The best order of 7 unequal parallel dipoles in a quartic well

7 classical particles move on the x axis: 4 of kind A (moment q = 2, trap energy 0.5x⁴) and 3 of kind B (moment q = 3, trap energy 0.75x⁴). A pair at distance r adds qq′/r³. Find the order in the ground state, and enclose its energy E₀.

Bounds, including the cost of other orders, are rounded outwards (lower ones down, upper ones up), and the closest rival's energy down and its slack up. Percentages come from the printed bounds.

In a fixed order each pair energy is convex in x′ − x, so it lies above its tangent at trial positions, a constant force 3qq′/r⁴. The particles then decouple. With G the net force on one from the others, minimizing qx⁴/4 − Gx gives E ≥ E_trial − Σ [qx⁴/4 − Gx + ¾(G⁴/q)^(1/3)] for that whole order. Take AABBBAA at −2.54, −1.74, −0.91, 0, 0.91, 1.74, 2.54. For each later particle, a row gives the distance, the pair energy and the force on that particle.
A₁ | 0.8, 7.8125, 29.297 | 1.63, 1.38544, 2.55 | 2.54, 0.36614, 0.432 | 3.45, 0.14611, 0.127 | 4.28, 0.05102, 0.036 | 5.08, 0.03051, 0.018
A₂ | 0.83, 10.49342, 37.928 | 1.74, 1.13895, 1.964 | 2.65, 0.32241, 0.365 | 3.48, 0.09491, 0.082 | 4.28, 0.05102, 0.036
B₃ | 0.91, 11.94313, 39.373 | 1.82, 1.49289, 2.461 | 2.65, 0.32241, 0.365 | 3.45, 0.14611, 0.127
B₄ | 0.91, 11.94313, 39.373 | 1.74, 1.13895, 1.964 | 2.54, 0.36614, 0.432
B₅ | 0.83, 10.49342, 37.928 | 1.63, 1.38544, 2.55
A₆ | 0.8, 7.8125, 29.297
particle | G | qx³ | slack
A₁ | −32.46 | −32.774 | 0.0013
A₂ | −11.078 | −10.536 | 0.0080
B₃ | −1.848 | −2.261 | 0.012
B₄ | 0 | 0 | 0
B₅ | 1.848 | 2.261 | 0.012
A₆ | 11.078 | 10.536 | 0.0080
A₇ | 32.46 | 32.774 | 0.0013
The rows' pair energies sum to 9.79172 + 12.10071 + 13.90454 + 13.44822 + 11.87886 + 7.8125, and the trap adds 51.81813. The minimum for AABBBAA is therefore in [120.712, 120.755].

trial for AABBBAA | lower | upper | gap/E₀
equal spacing 0.8 from −2.4, matched to the equilibrium | 84 | 126 | 35%
equilibrium rounded to 0.1 | 109 | 122 | 11%
equilibrium rounded to 0.01 | 120.712 | 120.755 | 0.036%
equilibrium rounded to 0.001 | 120.7499 | 120.7538 | 0.0032%

The closest rival, AABABBA, taken at −2.5469, −1.7509, −0.9232, −0.0985, 0.7278, 1.6344, 2.5168, has the unbalanced forces −0.006, 0.014, −0.004, −0.007, −0.001, 0.002, 0.002, so it can't go below its energy less its slack, 121.115 − 0.001 = 121.114. Certifying all 19 orders (up to reflection) at their equilibria, in interval arithmetic, took 0.03 s. The table has the lowest 14 and the highest two.
rank | order | spacings | E, at least
1 | AABBBAA | 0.80, 0.83, 0.91, 0.91, 0.83, 0.80 | 120.7536
2 | AABABBA | 0.80, 0.83, 0.82, 0.83, 0.91, 0.88 | 121.115
3 | AABBABA | 0.80, 0.83, 0.90, 0.83, 0.83, 0.88 | 121.161
4 | AAABBBA | 0.79, 0.75, 0.82, 0.91, 0.91, 0.88 | 121.369
5 | ABABABA | 0.88, 0.82, 0.82, 0.82, 0.82, 0.88 | 121.601
6 | ABAABBA | 0.88, 0.82, 0.75, 0.82, 0.90, 0.88 | 121.734
7 | AABABAB | 0.79, 0.82, 0.82, 0.82, 0.82, 0.85 | 123.86
8 | AABBAAB | 0.79, 0.82, 0.90, 0.82, 0.75, 0.84 | 124.09
9 | AAABBAB | 0.79, 0.75, 0.82, 0.90, 0.82, 0.85 | 124.10
10 | AABAABB | 0.79, 0.82, 0.81, 0.74, 0.82, 0.93 | 124.31
11 | AAABABB | 0.79, 0.75, 0.81, 0.82, 0.82, 0.93 | 124.36
12 | ABAABAB | 0.87, 0.82, 0.74, 0.81, 0.82, 0.84 | 124.52
13 | ABABAAB | 0.87, 0.82, 0.82, 0.81, 0.74, 0.84 | 124.57
14 | AAAABBB | 0.79, 0.74, 0.74, 0.82, 0.90, 0.93 | 124.57
18 | BAABAAB | 0.84, 0.74, 0.81, 0.81, 0.74, 0.84 | 127.62
19 | BAAAABB | 0.83, 0.73, 0.73, 0.73, 0.81, 0.92 | 128.13
The first equilibrium's energy is at most 120.7537. So 120.7536 ≤ E₀ ≤ 120.7537, and the ground state is AABBBAA. Any inequivalent order costs at least 0.36 more, about 0.30% of E₀.